Bottom of the lowest band, from local energies, in a one-dimensional lattice without a centre of inversion

A particle in the infinite continuum has H = −∇² + V, where

V = −C₁ − 0.8 C₂ − 0.6 C₃
C₁ = cos 2x
C₂ = sin 2x
C₃ = cos 3x

Here x is the position times the lattice's wave number b, and energies are in units of ħ²b²/2m. Bound the least energy E₀, which is measured from V's mean.

Bounds and percentage ranges are rounded outwards (lower limits down, upper ones up). Percentages come from the printed numbers.

Term by term V ≥ −(1×1 + 0.8×1 + 0.6×1) = −2.4, and subdividing the cell proves V ≥ v = −1.74. To improve on E₀ ≥ −1.74, write H = (∇ + ∇S)†·(∇ + ∇S) + ε, with S real and periodic. Here ε = V + ∇²S − |∇S|² is the local energy of exp(−S). The first term is nonnegative and annihilates exp(−S), so min ε ≤ E₀ ≤ max ε (Barta).

Build S from C₁, C₂ and C₃. Each symmetrized wave C below has −∇²C = tC, so its coefficient in ∇Cᵢ·∇Cⱼ is that in CᵢCⱼ times (tᵢ + tⱼ − t)/2.

wave | t | size at most
C₁ | 4 | 1
C₂ | 4 | 1
C₃ | 9 | 1
C₄ = cos x | 1 | 1
C₅ = sin x | 1 | 1
C₆ = cos 4x | 16 | 1
C₇ = sin 4x | 16 | 1
C₈ = cos 5x | 25 | 1
C₉ = sin 5x | 25 | 1
C₁₀ = cos 6x | 36 | 1

C₁² = 1/2 + (1/2) C₆, so |∇C₁|² = 2 − 2 C₆
C₁C₂ = (1/2) C₇, so ∇C₁·∇C₂ = −2 C₇
C₁C₃ = (1/2) C₄ + (1/2) C₈, so ∇C₁·∇C₃ = 3 C₄ − 3 C₈
C₂² = 1/2 − (1/2) C₆, so |∇C₂|² = 2 + 2 C₆
C₂C₃ = −(1/2) C₅ + (1/2) C₉, so ∇C₂·∇C₃ = −3 C₅ − 3 C₉
C₃² = 1/2 + (1/2) C₁₀, so |∇C₃|² = 9/2 − (9/2) C₁₀

For S = s₁C₁ + s₂C₂ + s₃C₃, ε has mean −2 s₁² − 2 s₂² − 4.5 s₃², and its terms include C₁ times −1 − 4 s₁, C₂ times −0.8 − 4 s₂ and C₃ times −0.6 − 9 s₃.

The coefficients −0.25, −0.2 and −1/15 would make ∇²S cancel V. Tuned for a term-by-term estimate, S = −0.25 C₁ − 0.2 C₂ − 0.066 C₃ gives
ε = −0.224602 − 0.006 C₃ − 0.099 C₄ + 0.0792 C₅ + 0.045 C₆ + 0.2 C₇ + 0.099 C₈ + 0.0792 C₉ + 0.019602 C₁₀.
The waves add up to at most 0.6271 in size, so E₀ ≥ −0.852.

Tuned for the true minimum, S = −0.21 C₁ − 0.15 C₂ − 0.056 C₃ gives
ε = −0.147312 − 0.16 C₁ − 0.2 C₂ − 0.096 C₃ − 0.07056 C₄ + 0.0504 C₅ + 0.0432 C₆ + 0.126 C₇ + 0.07056 C₈ + 0.0504 C₉ + 0.014112 C₁₀.
Subdivision proves −0.460 ≤ ε ≤ 0.35 everywhere.

Since min ε is concave in S, it can be maximized numerically, and then proved by subdivision. The listed waves join S in order of their terms' sizes in the last ε above. The shortfall is measured from the upper end of −0.2238 ≤ E₀ ≤ −0.2237, which Ritz's method and a Schur complement give in 53 fully symmetric functions (the ground state is positive, so it has that symmetry).

waves in S | rounded coefficients of C₁, C₂, C₃ | E₀ ≥ | relative shortfall | time
C₁, C₂ and C₃ | −0.21, −0.15, −0.056 | −0.449 | 101% | 8 ms
+ C₄, C₇ | −0.24, −0.18, −0.046 | −0.348 | 56% | 15 ms
+ C₅, C₈, C₉ | −0.24, −0.19, −0.056 | −0.285 | 27% | 25 ms
+ C₆, C₁₀ | −0.24, −0.19, −0.051 | −0.256 | 14% | 30 ms
+ 10 more from the previous row's ε | −0.24, −0.19, −0.054 | −0.240 | 7.3% | 31 ms

Add one wave to C₁, C₂ and C₃ and optimize again, for six of the seven others. C₄ with a rounded coefficient of −0.15 gives E₀ ≥ −0.406 (removing 19% of the shortfall), C₅ with 0.14 gives −0.417 (14%), C₆ with 0.0083 gives −0.418 (14%), C₇ with 0.012 gives −0.391 (26%), C₈ with 0.0030 gives −0.425 (11%) and C₉ with 0.0035 gives −0.422 (12%).

Second-order perturbation theory gives −1²×(1/2)/4 − 0.8²×(1/2)/4 − 0.6²×(1/2)/9 ≈ −0.2250, which is provably too low, by 0.53% to 0.59% of |E₀|.